A relativistic kinetic energy with a quartic potential on the line

(a) A particle on the line has H = √(p² + M²) + V with M = 2 and V = x⁴/2 (ħ = c = 1). Enclose its lowest energy E₀ among odd states.
(b) As in (a), with V = x⁴.
(c) As in (a), with V = 2x⁴.

Bounds are rounded outwards (lower ones down, upper ones up), and Kato's constant is rounded down. Gaps and percentages come from the rounded numbers as printed.

(a) Writing ψ = xf(|x|) makes f a radial function in 3 dimensions, on which |p| acts as it does there. As e^(−t|p|) preserves positivity, Barta's |p| ≥ (|p|φ)/φ holds for φ > 0. On the Poisson kernel b(b² + x²)^(−2), and on its integral over b, |p| acts as −∂/∂b. Take x > 0, since all terms are even. By Cauchy–Schwarz, √(p² + M²) ≥ k|p| + M√(1 − k²) for 0 ≤ k ≤ 1.

Kato's inequality has the constant 2/π > 5/8 here, so |p| ≥ (5/8)/x. With k = 5/13 and U = V + (5/13)((5/8)/x),
  x(U − 11/25) = x⁵/2 − 11x/25 + 25/104 = x(x − 2/3)²(x²/2 + 2x/3 + 2/3) + (16/27)(x − 5/8)² + x/225 + 25/2808 ≥ 0
so E₀ ≥ 11/25 + 24/13 = 743/325 > 2.28.

φ = (1 + x²)^(−1) gives |p| ≥ 2/(1 + x²). With k = 3/5 and U = V + (3/5)(2/(1 + x²)),
  (x² + 1)(U − 23/25) = x⁶/2 + x⁴/2 − 23x²/25 + 7/25 = (1/2)x²(x² − 3/5)² + (11/10)(x² − 1/2)² + 1/200 ≥ 0
so E₀ ≥ 23/25 + 8/5 = 63/25 = 2.52.

φ = (1 + x²)^(−2) gives |p| ≥ (3 − x²)/(1 + x²). With k = 3/5 and U = V + (3/5)((3 − x²)/(1 + x²)),
  (x² + 1)(U − 21/20) = x⁶/2 + x⁴/2 − 33x²/20 + 3/4 = (x² − 3/4)²(x²/2 + 173/160) + (27/160)(x² − 11/12)² ≥ 0
so E₀ ≥ 21/20 + 8/5 = 53/20 = 2.65.

Upper bound. The state f = e^(−a²x²/2) has ⟨H⟩ ≤ √(3a²/2 + 4) + 15/(8a⁴), by concavity of the root. That is least near a = 1.55, and a = 3/2 gives E₀ ≤ √118/4 + 10/27 < 3.09.

So 2.65 ≤ E₀ ≤ 3.09, a gap of 43% of the height above M + min V (1.03). Numerically (uncertified) E₀ ≈ 3.030. On the same scale the lower bounds 2.28, 2.52 and 2.65 miss it by 73%, 50% and 37%, and the upper by 5.8%.

(b) Kato's inequality has the constant 2/π > 5/8 here, so |p| ≥ (5/8)/x. With k = 5/13 and U = V + (5/13)((5/8)/x),
  x(U − 1/2) = x⁵ − x/2 + 25/104 = x(x − 1/2)²(x² + x + 3/4) + (1/2)(x − 11/16)² + 27/6656 ≥ 0
so E₀ ≥ 1/2 + 24/13 = 61/26 > 2.34.

φ = (1/4 + x²)^(−1) gives |p| ≥ 1/(1/4 + x²). With k = 3/5 and U = V + (3/5)(1/(1/4 + x²)),
  (4x² + 1)(U − 1) = 4x⁶ + x⁴ − 4x² + 7/5 = (x² − 1/2)²(4x² + 5) + 3/20 ≥ 0
so E₀ ≥ 1 + 8/5 = 13/5 = 2.6.

φ = (1 + x²)^(−2) gives |p| ≥ (3 − x²)/(1 + x²). With k = 3/5 and U = V + (3/5)((3 − x²)/(1 + x²)),
  (x² + 1)(U − 31/25) = x⁶ + x⁴ − 46x²/25 + 14/25 = x²(x² − 3/5)² + (11/5)(x² − 1/2)² + 1/100 ≥ 0
so E₀ ≥ 31/25 + 8/5 = 71/25 = 2.84.

Upper bound. The state f = e^(−a²x²/2) has ⟨H⟩ ≤ √(3a²/2 + 4) + 15/(4a⁴), by concavity of the root. That is least near a = 1.76, and a = 5/3 gives E₀ ≤ 7√6/6 + 243/500 < 3.35.

So 2.84 ≤ E₀ ≤ 3.35, a gap of 40% of the height above M + min V (1.26). Numerically (uncertified) E₀ ≈ 3.261. On the same scale the lower bounds 2.34, 2.60 and 2.84 miss it by 73%, 52% and 33%, and the upper by 7.1%.

(c) Kato's inequality has the constant 2/π > 5/8 here, so |p| ≥ (5/8)/x. With k = 3/5 and U = V + (3/5)((5/8)/x),
  x(U − 5/6) = 2x⁵ − 5x/6 + 3/8 = x(x − 1/2)²(2x² + 2x + 3/2) + (x − 29/48)² + 23/2304 ≥ 0
so E₀ ≥ 5/6 + 8/5 = 73/30 > 2.43.

φ = (1/4 + x²)^(−1) gives |p| ≥ 1/(1/4 + x²). With k = 3/5 and U = V + (3/5)(1/(1/4 + x²)),
  (4x² + 1)(U − 39/32) = 8x⁶ + 2x⁴ − 39x²/8 + 189/160 = (x² − 3/8)²(8x² + 8) + 9/160 ≥ 0
so E₀ ≥ 39/32 + 8/5 = 451/160 > 2.81.

φ = (1 + x²)^(−2) gives |p| ≥ (3 − x²)/(1 + x²). With k = 3/5 and U = V + (3/5)((3 − x²)/(1 + x²)),
  (x² + 1)(U − 7/5) = 2x⁶ + 2x⁴ − 2x² + 2/5 = (x² − 1/3)²(2x² + 10/3) + 4/135 ≥ 0
so E₀ ≥ 7/5 + 8/5 = 3.

Upper bound. The state f = e^(−a²x²/2) has ⟨H⟩ ≤ √(3a²/2 + 4) + 15/(2a⁴), by concavity of the root. That is least near a = 2.00, and a = 2 gives E₀ ≤ √10 + 15/32 < 3.64.

So 3.00 ≤ E₀ ≤ 3.64, a gap of 42% of the height above M + min V (1.54). Numerically (uncertified) E₀ ≈ 3.539. On the same scale the lower bounds 2.43, 2.81 and 3.00 miss it by 72%, 47% and 35%, and the upper by 6.6%.